The order of the low levels of two electrons on four charges 5/4 (60° rhombus, R = 1.5 bohr)

Two electrons move in the continuum around fixed point charges: X(1), X(2), X(3) and X(4) go round a rhombus of side R, whose angle at X(1) is 60°, where R = 1.5. In atomic units Ĥ = h₁ + h₂ + 1/r₁₂, with h = −∇²/2 − (5/4)/r_X(1) − (5/4)/r_X(2) − (5/4)/r_X(3) − (5/4)/r_X(4). Energies omit the Coulomb energy among the centres, 5·(25/16)/1.5 + (25/16)/2.598 ≈ 5.810. The point group is D2h, with X(1) at (1.30, 0, 0), X(2) at (0, 0.75, 0), X(3) at (−1.30, 0, 0) and X(4) at (0, −0.75, 0). Levels are numbered 1¹Ag, 2¹Ag, … in each sector. How much of their order can be proved?

Bounds are rounded outwards (lower ones down, upper ones up). Gaps come from the printed numbers.

The states of h below −0.66 are counted by the eigenvalues above 1 of its Birman–Schwinger kernel. Expanding that in 1540 Sturmians, with a bound on the rest, shows that eigenvalue number 29 is at most 0.964, so there are only 28: 7×ag + 5×b₃u + 5×b₂u + 4×b₁u + 2×b₁g + 2×b₂g + 2×b₃g + au. Gaussian orbitals |i⟩ approximate those, and b₁u + 3×ag + 2×b₃u + b₁g + b₂g + b₃g + b₂u more allow for correlation. Bounds on their residuals prove h ≥ Σ eᵢ|i⟩⟨i| − 0.66(1 − P), where P projects on all 38. These are the main ones used below, with their radius about the centre of charge, their mean inverse distance from each kind of centre (which shows where they sit) and their e:

orbital | √⟨r²⟩ | ⟨1/r_X(1)⟩ | ⟨1/r_X(2)⟩ | e
1ag | 1.11 | 0.80 | 1.09 | −3.615
1b₃u | 1.55 | 1.00 | 0.68 | −2.673
1b₂u | 1.42 | 0.60 | 1.08 | −2.473
1b₁u | 1.78 | 0.55 | 0.64 | −1.933
2ag | 1.9 | 0.85 | 0.71 | −1.899
3ag | 2.5 | 0.48 | 0.51 | −1.497
1b₁g | 2.4 | 0.51 | 0.51 | −1.372
1b₂g | 2.5 | 0.49 | 0.45 | −1.291

Without repulsion a configuration has its bare energy, the sum of its e. A state with an electron outside P is only known to lie above −3.615 − 0.66 = −4.275, a ceiling on every bound from these orbitals. Bazley's projection restores part of the repulsion: by Cauchy–Schwarz, 1/r₁₂ is at least the operator that is (Q r₁₂ Q)⁻¹ on a set Q of configurations and 0 elsewhere, so that replacement lowers every level. Here Q holds all 1444 products, and the true Ĥ in the same space gives upper bounds (34 s). Each gap is relative to the level's distance below the one-electron ion at −3.614.

level | leading configuration (uncertified) | its bare energy | lower | upper | gap
1¹Ag | (1ag)² 96% | −3.615 − 3.615 = −7.230 | −6.436 | −6.404 | 1.1%
1³B₃u | 1ag 1b₃u 99% | −3.615 − 2.673 = −6.288 | −5.756 | −5.748 | 0.37%
1¹B₃u | 1ag 1b₃u 96% | −3.615 − 2.673 = −6.288 | −5.527 | −5.488 | 2.1%
1³B₂u | 1ag 1b₂u 99% | −3.615 − 2.473 = −6.088 | −5.522 | −5.508 | 0.74%
1¹B₂u | 1ag 1b₂u 94% | −3.615 − 2.473 = −6.088 | −5.288 | −5.235 | 3.3%
1³B₁u | 1ag 1b₁u 98% | −3.615 − 1.933 = −5.548 | −5.028 | −5.018 | 0.71%
1³Ag | 1ag 2ag 97% | −3.615 − 1.899 = −5.514 | −4.994 | −4.978 | 1.2%
2¹Ag | 1ag 2ag 68% | −3.615 − 1.899 = −5.514 | −4.975 | −4.953 | 1.6%
1¹B₁u | 1ag 1b₁u 94% | −3.615 − 1.933 = −5.548 | −4.937 | −4.913 | 1.8%
3¹Ag | 1ag 3ag 66% | −3.615 − 1.497 = −5.112 | −4.697 | −4.676 | 2.0%
2³Ag | 1ag 3ag 95% | −3.615 − 1.497 = −5.112 | −4.692 | −4.680 | 1.1%
1¹B₁g | 1b₃u 1b₂u 59% | −2.673 − 2.473 = −5.146 | −4.649 | −4.641 | 0.78%
4¹Ag | (1b₃u)² 51% | −2.673 − 2.673 = −5.346 | −4.604 | −4.552 | 5.5%
1³B₁g | 1b₃u 1b₂u 97% | −2.673 − 2.473 = −5.146 | −4.603 | −4.589 | 1.4%
2³B₁g | 1ag 1b₁g 94% | −3.615 − 1.372 = −4.987 | −4.552 | −4.538 | 1.5%
1¹B₂g | 1ag 1b₂g 90% | −3.615 − 1.291 = −4.906 | −4.499 | −4.484 | 1.7%
1³B₂g | 1ag 1b₂g 94% | −3.615 − 1.291 = −4.906 | −4.498 | −4.484 | 1.6%

The same calculation puts every other level at −4.468 or above, so exactly 9·1 + 8·3 = 33 states lie lower, counting each level's spin and spatial degeneracy. The proved order is 1¹Ag < 1³B₃u < {1¹B₃u, 1³B₂u} < 1¹B₂u < 1³B₁u < 1³Ag < 2¹Ag < 1¹B₁u < {3¹Ag, 2³Ag} < 1¹B₁g < {4¹Ag, 1³B₁g, 2³B₁g} < {1¹B₂g, 1³B₂g}, with chains of overlapping enclosures in braces. Within braces, 1³B₁g lies below 2³B₁g. Repulsion puts 2³Ag below 4¹Ag, although 1ag 3ag starts 0.234 above (1b₃u)².

Separate Temple–Lehmann bounds with correlated Gaussians narrow 1¹Ag to [−6.4080361, −6.4080062], 1³B₃u to [−5.7488603, −5.7488293], 1³B₂u to [−5.5102064, −5.5101482], 2¹Ag to [−4.95739, −4.95673], 3¹Ag to [−4.6815, −4.6801] and 4¹Ag to [−4.5671, −4.5628]. That sharpens the order to 1¹Ag < 1³B₃u < {1¹B₃u, 1³B₂u} < 1¹B₂u < 1³B₁u < 1³Ag < 2¹Ag < 1¹B₁u < {2³Ag, 3¹Ag} < 1¹B₁g < 1³B₁g < 4¹Ag < 2³B₁g < {1¹B₂g, 1³B₂g}.

Where one configuration makes up at least half of both a triplet and a singlet of the same symmetry, the best of these enclosures test Hund's rule. The means are those of the pure configuration in each spin:

configuration | levels | ⟨r₁₂⟩ | ⟨1/r₁₂⟩ | singlet − triplet | lower level
1ag 1b₃u | 1³B₃u, 1¹B₃u | 2.05, 1.48 | 0.557, 0.876 | [0.2218293, 0.2608603] | triplet
1ag 1b₂u | 1³B₂u, 1¹B₂u | 1.92, 1.40 | 0.597, 0.954 | [0.2221482, 0.2752064] | triplet
1ag 1b₁u | 1³B₁u, 1¹B₁u | 2.09, 1.81 | 0.554, 0.709 | [0.081, 0.115] | triplet
1ag 2ag | 1³Ag, 2¹Ag | 2.06, 1.96 | 0.559, 0.728 | [0.02061, 0.03727] | triplet
1ag 3ag | 2³Ag, 3¹Ag | 2.58, 2.52 | 0.452, 0.527 | [−0.0015, 0.0119] | undecided
1b₃u 1b₂u | 1³B₁g, 1¹B₁g | 1.99, 1.96 | 0.575, 0.632 | [−0.060, −0.038] | singlet
1ag 1b₂g | 1³B₂g, 1¹B₂g | 2.58, 2.56 | 0.451, 0.481 | [−0.015, 0.014] | undecided